Choosing among the T1 and T2′ conditions: CoF⁻ at 3.95 Å (quartet), in 6-31G

CoF⁻, with its nuclei 3.95 Å apart along z. We keep 17 electrons in 26 localized ROHF/6-31G orbitals of the quartet, and freeze 20 core electrons. Filled in Hartree–Fock: 1 = d(Co), 2 = d′(Co), 3 = s(Co), 4 = s(F), 5 = px(F), 6 = py(F), 7 = pz(F). Half filled: 8 = d′′(Co), 9 = d′′′(Co), 10 = dz²(Co). Outer (empty, and beyond the valence shells): 11–22 = s, px, py, pz, px′, py′, pz′, dxy, dyz, dz², dxz, dx²−y² on Co; 23–26 = s, px, py, pz on F.

H is the Hamiltonian in these orbitals, defined by its integrals rounded to doubles, and E₀ is its lowest quartet energy, in this finite basis and not the continuum. Energies are in millihartree, measured from the Hartree–Fock energy, rounded to −1480.56427 hartree. Hartree–Fock means the solution that our iterations reach, which need not be the lowest. Bounds are proved, rounding errors included, and other numbers are only computed. The bounds are rounded outwards, and the windows between them come from the printed numbers. A solve can stop short of its optimum, usually by under 0.1 millihartree, so two solves of the same program can differ slightly.

A lower bound L comes from a semidefinite program that writes H − L as a sum of squares, plus terms that vanish at this electron number and spin. The P, Q and G conditions supply the squares O†O in which O is a sum of terms a_p a_q (P), of terms a†_p a†_q (Q), or of terms a†_p a_q and a constant (G). The T2′ condition supplies (C + u)†(C + u) + (C + v)(C + v)†, whose three-body parts cancel. Here C is a sum of cubic terms a†_p a_q a_r, and u and v are sums of single annihilators. The T1 condition supplies C†C + CC† with C a sum of terms a_p a_q a_r. We take the state with S_z = S, and call cubic terms doublet or quartet as they change S_z by ½ or 3/2. The quartet part of T2′ has no u or v, so it is plain T2. The dual program minimizes the energy over one- and two-electron density matrices that give the vanishing terms a zero mean and no allowed square a negative one. No real state need have these relaxed density matrices. A square's mean is a quadratic form in its coefficients, so each condition says that this form's matrix has no negative eigenvalue. To write it, we normal-order the terms with respect to Hartree–Fock, and count distinct products of spin-orbital operators as orthonormal.

An upper bound comes from a trial state, for which we try two or more choices of orbitals and starting point, suggested by a rough solve with the whole T2′ doublet, and keep the most promising. Apart from the bound, we compute the state's second-order perturbation correction, from a random sample of its terms if there are too many to sum.

A selected-CI trial state of about 2 million determinants in localized orbitals gives E₀ ≤ −241.2, and second-order perturbation theory would lower its energy by 0.54. P and G alone give E₀ ≥ −441.9, so the window between the bounds is 200.7 wide.

P, Q, G and the whole T2′ doublet give E₀ ≥ −260.4, a window of 19.2. With all of T1 and the T2 quartet as well, E₀ ≥ −249.8, a window of 8.6.

In full, the cubic conditions have 16900 rows (T1 doublet), 5200 rows (T1 quartet), 52052 rows (T2′ doublet) and 16900 rows (T2 quartet), one for each independent cubic term. We now start again without them, and add only some at a time, chosen by where their three orbital indices lie. Each round tries several additions, and keeps the one that gains most per new row. We stop after nine rounds, or sooner if we have fewer than four additions to try, or if what is left to gain is under 3% of the rise from our first bound to the whole T2′ doublet's. The sets of orbitals are these.
set | what it holds | orbitals
occupied | the filled and half-filled orbitals | 1–10
empty | the empty orbitals | 11–26
correlated | the half-filled orbitals and those whose occupation changes most in the trial state | 1–3, 7–10, 12–14

Before trying a change, we find the lowest and the fifth-lowest eigenvalue of the enlarged matrix at the present relaxed density matrices, in thousandths. A negative eigenvalue is a violation, and any above −0.05 is shown as 0.

For each cubic condition we consider all its rows, those with a repeated index, and those with at least one, two or three indices in each set. A round's candidates are the ones that would add at least 20 rows and at least 25% to our cubic rows, with only one of each size for each condition. If there are more than nine, we make a quick estimate of the lowest eigenvalue with each, and try the six with the lowest ratio of that to √(new rows), and three others at random. We also try Q in every round until we add it.

Round 1. We try Q and 9 of the 31 candidates.
addition | new rows | lowest eigenvalue | fifth
(a) Q, in full | 1326 | −332.6 | −76.6
(b) T1 doublet, all three indices in the correlated set | 900 | −321.1 | −252.8
(c) T1 doublet, at least two indices in the correlated set | 5540 | −331.7 | −331.7
(d) T1 doublet, at least two indices in the empty set | 11360 | −49.6 | −7.9
(e) T1 doublet, a repeated index | 1300 | −331.9 | −331.9
(f) T2′ doublet, all three indices in the correlated set | 2900 | −388.3 | −382.3
(g) T2′ doublet, at least two indices in the correlated set | 17140 | −393.3 | −383.7
(h) T2′ doublet, a repeated index | 5252 | −380.3 | −369.7
(i) T2 quartet, at least two indices in the empty set | 11360 | −5.5 | −4.3
(j) T2 quartet, in full | 16900 | −67.5 | −53.5
Gains (here and below, from the unrounded bounds), largest first: (a) 108, (g) 91.7, (h) 77.6, (c) 54.7, (e) 54.5, (f) 42.9, (b) 31.7, (j) 20.9, (i) 6.8, (d) 0.83.
We add (a), which gives E₀ ≥ −334.2, a window of 93.0.

Round 2, with 1326 rows of Q. We try 9 of the 31 candidates.
addition | new rows | lowest eigenvalue | fifth
(a) T1 quartet, all three indices in the correlated set | 240 | −48.1 | −20.4
(b) T1 quartet, at least two indices in the correlated set | 1680 | −77.6 | −43.2
(c) T1 quartet, at least one index in the correlated set | 4080 | −77.7 | −43.3
(d) T1 quartet, all three indices in the empty set | 1120 | 0 | 0
(e) T2′ doublet, all three indices in the correlated set | 2900 | −148.2 | −102.6
(f) T2′ doublet, all three indices in the empty set | 12032 | −3.3 | −2.6
(g) T2 quartet, all three indices in the correlated set | 900 | −87.3 | −41.9
(h) T2 quartet, at least two indices in the correlated set | 5540 | −99.1 | −50.4
(i) T2 quartet, at least one index in the empty set | 16000 | −98.7 | −49.5
Gains, largest first: (e) 14.2, (i) 10.7, (c) 10.5, (b) 5.7, (a) 5.0, (h) 4.3, (g) 2.8, (f) 0.33, (d) 0.01.
We add (a), which gives E₀ ≥ −329.2, a window of 88.0.

Round 3, with 1326 rows of Q and 240 rows of T1 quartet. We try 9 of the 33 candidates.
addition | new rows | lowest eigenvalue | fifth
(a) T1 quartet, all three indices in the occupied set | 170 | −59.6 | −1.8
(b) T1 quartet, at least two indices in the occupied set | 1484 | −60.2 | −7.6
(c) T1 quartet, at least two indices in the correlated set | 1440 | −60.0 | −7.2
(d) T2′ doublet, all three indices in the correlated set | 2900 | −103.0 | −72.3
(e) T2 quartet, all three indices in the correlated set | 900 | −76.7 | −30.4
(f) T2 quartet, at least two indices in the correlated set | 5540 | −88.0 | −39.7
(g) T2 quartet, at least one index in the correlated set | 13060 | −88.0 | −39.9
(h) T2 quartet, at least two indices in the empty set | 11360 | −7.6 | −6.1
(i) T2 quartet, in full | 16900 | −88.0 | −39.9
Gains, largest first: (d) 9.5, (i) 9.4, (g) 6.2, (b) 5.4, (h) 4.0, (f) 2.7, (e) 1.7, (c) 0.66, (a) 0.02.
We add (b), which gives E₀ ≥ −323.8, a window of 82.6.

Round 4, with 1326 rows of Q and 1724 rows of T1 quartet. We try 9 of the 29 candidates.
addition | new rows | lowest eigenvalue | fifth
(a) T1 doublet, at least one index in the empty set | 16000 | −19.0 | −17.6
(b) T2′ doublet, all three indices in the correlated set | 2900 | −90.9 | −67.7
(c) T2′ doublet, at least two indices in the correlated set | 17140 | −99.4 | −79.5
(d) T2′ doublet, at least two indices in the empty set | 34912 | −41.3 | −21.8
(e) T2′ doublet, a repeated index | 5252 | −57.6 | −22.9
(f) T2 quartet, all three indices in the correlated set | 900 | −79.5 | −28.1
(g) T2 quartet, at least two indices in the correlated set | 5540 | −91.2 | −37.4
(h) T2 quartet, at least one index in the correlated set | 13060 | −91.3 | −37.6
(i) T2 quartet, in full | 16900 | −91.3 | −37.6
Gains, largest first: (c) 37.9, (a) 22.6, (d) 20.9, (e) 8.5, (b) 8.3, (i) 7.7, (h) 5.2, (g) 2.0, (f) 1.2.
We add (b), which gives E₀ ≥ −315.5, a window of 74.3.

Round 5, with 1326 rows of Q, 1724 rows of T1 quartet and 2900 rows of T2′ doublet. We try 9 of the 27 candidates.
addition | new rows | lowest eigenvalue | fifth
(a) T2′ doublet, all three indices in the occupied set | 1920 | −26.6 | −4.3
(b) T2′ doublet, at least two indices in the occupied set | 14858 | −42.3 | −21.0
(c) T2′ doublet, at least one index in the occupied set | 37192 | −66.5 | −25.4
(d) T2′ doublet, all three indices in the empty set | 11960 | −11.3 | −8.5
(e) T2′ doublet, at least one index in the empty set | 47232 | −54.0 | −28.5
(f) T2′ doublet, at least one index in the correlated set | 37120 | −67.5 | −28.4
(g) T2′ doublet, a repeated index | 4512 | −37.1 | −17.5
(h) T2′ doublet, in full | 49152 | −68.3 | −30.0
(i) T2 quartet, at least two indices in the correlated set | 5540 | −3.1 | −1.7
Gains, largest first: (h) 57.4, (e) 56.1, (c) 54.6, (f) 42.4, (b) 38.2, (g) 11.3, (d) 5.9, (a) 0.98, (i) 0.12.
We add (b), which gives E₀ ≥ −277.3, a window of 36.1.

Round 6, with 1326 rows of Q, 1724 rows of T1 quartet and 17758 rows of T2′ doublet. We try 9 of the 15 candidates.
addition | new rows | lowest eigenvalue | fifth
(a) T1 doublet, at least two indices in the correlated set | 5540 | −4.1 | −3.7
(b) T1 doublet, at least one index in the correlated set | 13060 | −4.4 | −3.8
(c) T1 doublet, at least two indices in the empty set | 11360 | 0 | 0
(d) T1 doublet, at least one index in the empty set | 16000 | −4.5 | −4.4
(e) T2′ doublet, at least one index in the occupied set | 22334 | −19.7 | −6.0
(f) T2′ doublet, all three indices in the empty set | 11960 | −8.6 | −5.1
(g) T2′ doublet, in full | 34294 | −22.0 | −7.5
(h) T2′ doublet, at least two indices in the correlated set | 6162 | −12.3 | −4.6
(i) T2′ doublet, at least one index in the correlated set | 23348 | −21.6 | −7.1
Gains, largest first: (g) 19.1, (e) 16.3, (i) 13.8, (d) 13.7, (f) 6.3, (b) 6.0, (h) 4.5, (a) 2.9, (c) 0.07.
We add (d), which gives E₀ ≥ −263.6, a window of 22.4.

Round 7, with 1326 rows of Q, 1724 rows of T1 quartet, 17758 rows of T2′ doublet and 16000 rows of T1 doublet.
addition | new rows | lowest eigenvalue | fifth
(a) T2′ doublet, at least one index in the occupied set | 22334 | −15.2 | −4.8
(b) T2′ doublet, all three indices in the empty set | 11960 | −6.0 | −4.4
(c) T2′ doublet, in full | 34294 | −16.9 | −6.3
(d) T2′ doublet, at least one index in the correlated set | 23348 | −16.6 | −6.0
(e) T2 quartet, at least one index in the correlated set | 13060 | −3.2 | −1.7
(f) T2 quartet, at least two indices in the empty set | 11360 | −0.9 | −0.2
(g) T2 quartet, at least one index in the empty set | 16000 | −2.9 | −1.7
(h) T2 quartet, in full | 16900 | −3.2 | −1.7
Gains, largest first: (c) 13.3, (a) 11.5, (d) 10.0, (b) 5.5, (h) 0.39, (g) 0.35, (e) 0.17, (f) 0.00.
We add (a), which gives E₀ ≥ −252.1, a window of 10.9.